The monomer–dimer gas on a two-dimensional net with coordination 4 and 5

The infinite net has sites A to E in each cell (r₁,r₂). The bonds are A–A(0,1), A–B, A–D, A–D(0,−1), B–B(0,1), B–E, B–E(0,−1), C–C(0,1), C–D, C–E(−1,0), D–D(0,1), E–E(0,1) and their translates, where a bare letter means cell 0. Dimers cover bonds, no two sharing a site, with activity z = 1/4. Bound the pressure p = lim (ln Z)/N per site.

Bounds are rounded outwards (lower ones down, upper ones up). Gaps and percentages come from the printed numbers.

By Heilmann–Lieb the matching polynomial's roots are real, with squares x ≤ 4(5 − 1) = 16. So p is the mean of g(x) = ½ ln(1 + (1/4)x), whose derivatives alternate in sign. By Godsil, ⟨xᵏ⟩ counts closed walks of length 2k on the tree of self-avoiding paths.

From A or B, the paths of 1, 2, … steps number 5, 20, 72, 244, 818, and the closed walks of 2, 4, … steps 5, 5² + 5×4 = 45, 5³ + 2×5×20 + 5×4² + 72 = 477, then 5449 and 64935.
From C, the paths of 1, 2, … steps number 4, 14, 54, 190, 662, and the closed walks of 2, 4, … steps 4, 4² + 2×3 + 2×4 = 30, 4³ + 2×4×14 + 2×3² + 2×4² + 54 = 280, then 2926 and 32704.
From D or E, the paths of 1, 2, … steps number 5, 19, 66, 230, 798, and the closed walks of 2, 4, … steps 5, 5² + 4×4 + 3 = 44, 5³ + 2×5×19 + 4×4² + 3² + 66 = 454, then 5056 and 58930.
With four rings of 3 bonds per cell, the mean first departs from that on the tree of all non-reversing paths at k = 3: 2166/5 − 6×4/5 = 2142/5.

For k = 0, 1, …, the moments mₖ = ⟨xᵏ⟩ begin 1, 24/5, 208/5, 2142/5, 23936/5, 280434/5, 3388282/5, 41832654/5. The means of (16 − x)xᵏ begin 56/5, 176/5, 1186/5, 10336/5, 102542/5, 1098662/5.

A Gauss, Radau or Lobatto rule replaces the spectrum by a few weighted nodes with the same moments up to order K, fixing none, one or both ends of x's range as nodes. The others are the roots of a polynomial that is orthogonal under the weight which vanishes at those ends. The rule integrates a Hermite interpolant of g, whose remainder has one sign, so rules with a node at 0 give lower bounds and the others upper bounds.
K = 1: Lobatto gives (7/10) g(0) + (3/10) g(16), so p ≥ 0.241.
   Gauss gives g(24/5), so p ≤ 0.395.
K = 2: Radau gives (29/65) g(0) + (36/65) g(26/3), so p ≥ 0.319.
   Radau gives (196/225) g(22/7) + (29/225) g(16) ≈ 0.253 + 0.104, so p ≤ 0.357.
K = 3: Lobatto gives (443/1186) g(0) + 0.5640 g(593/88) + (509/8150) g(16) ≈ 0 + 0.2785 + 0.0503, so p ≥ 0.328.
   Gauss, from the roots of 232x² − 2859x + 4072, gives 0.6507 g(1.643) + 0.3493 g(10.68) ≈ 0.1120 + 0.2271, so p ≤ 0.340.
K = 4: Radau, from the roots of 2036x² − 32232x + 97631, gives 0.28285 g(0) + 0.47288 g(4.081) + 0.24427 g(11.75) ≈ 0 + 0.16627 + 0.16739, so p ≥ 0.3336.
   Radau, from the roots of 1772x² − 18504x + 20627, gives 0.580055 g(1.2689) + 0.388951 g(9.1735) + 0.0309941 g(16) ≈ 0.07991 + 0.23180 + 0.02494, so p ≤ 0.3367.
K = 5: Lobatto, from the roots of 103135x² − 1447224x + 3695479, gives 0.252178 g(0) + 0.446197 g(3.35624) + 0.286169 g(10.6761) + 0.0154558 g(16) ≈ 0 + 0.13592 + 0.18600 + 0.01244, so p ≥ 0.33436.
   Gauss, from the roots of 46025x³ − 891648x² + 4216001x − 2861358, gives 0.4675 g(0.8124) + 0.35047 g(6.1817) + 0.18206 g(12.379) ≈ 0.04322 + 0.16372 + 0.12833, so p ≤ 0.33527.
K = 6: Radau, from the roots of 476893x³ − 10916060x² + 70235629x − 110071715, gives 0.20666 g(0) + 0.38168 g(2.3172) + 0.26984 g(7.7957) + 0.14182 g(12.777) ≈ 0 + 0.08721 + 0.14591 + 0.10166, so p ≥ 0.33478.
   Radau, from the roots of 12425585x³ − 218827140x² + 909573761x − 517622151, gives 0.42756 g(0.67427) + 0.3448413 g(5.316926) + 0.2199415 g(11.61981) + 0.0076583 g(16) ≈ 0.0333024 + 0.1457883 + 0.1498072 + 0.0061628, so p ≤ 0.33507.

Gaps are relative to the last row's midpoint, p ≈ 0.335, and some odd K are skipped.
K | p ≥ | p ≤ | gap/p
6 | 0.33478 | 0.33507 | 0.087%
7 | 0.334843 | 0.334932 | 0.027%
8 | 0.334884 | 0.334913 | 0.0087%
10 | 0.3348943 | 0.3348974 | 0.00093%
12 | 0.33489545 | 0.33489578 | 9.9×10⁻⁵%
These rules and 13 exact moments took 2 s. The Mayer series begins 3/5 − 13/20 + 357/320 − 187/80 ≈ −1.272, with growing terms. At K = 8, knowing only x ≤ 32 gives p ≤ 0.334922, and having no ceiling p ≤ 0.334932, which multiply the gap by 1.3 and 1.7.

The covered share of the sites is ρ = ⟨zx/(1 + zx)⟩. Its derivatives in x alternate too, and the rules without the top node are Padé approximants. These are the first few.
ρ ≤ 24z/(5 + 24z) ≤ 0.5455
ρ ≥ 72z/(15 + 130z) ≥ 0.3789
ρ ≤ (5568z + 20360z²)/(1160 + 14295z + 20360z²) ≤ 0.4437
ρ ≥ (48864z + 350080z²)/(10180 + 161160z + 488155z²) ≥ 0.4210
ρ ≤ (1104600z + 11826352z² + 14306790z³)/(230125 + 4458240z + 21080005z² + 14306790z³) ≤ 0.4293
K = 12 gives 0.4271273 ≤ ρ ≤ 0.4271314. The Bethe approximation, which ignores rings, gives p ≈ 0.33544, and that lies 0.16% of p above the upper bound.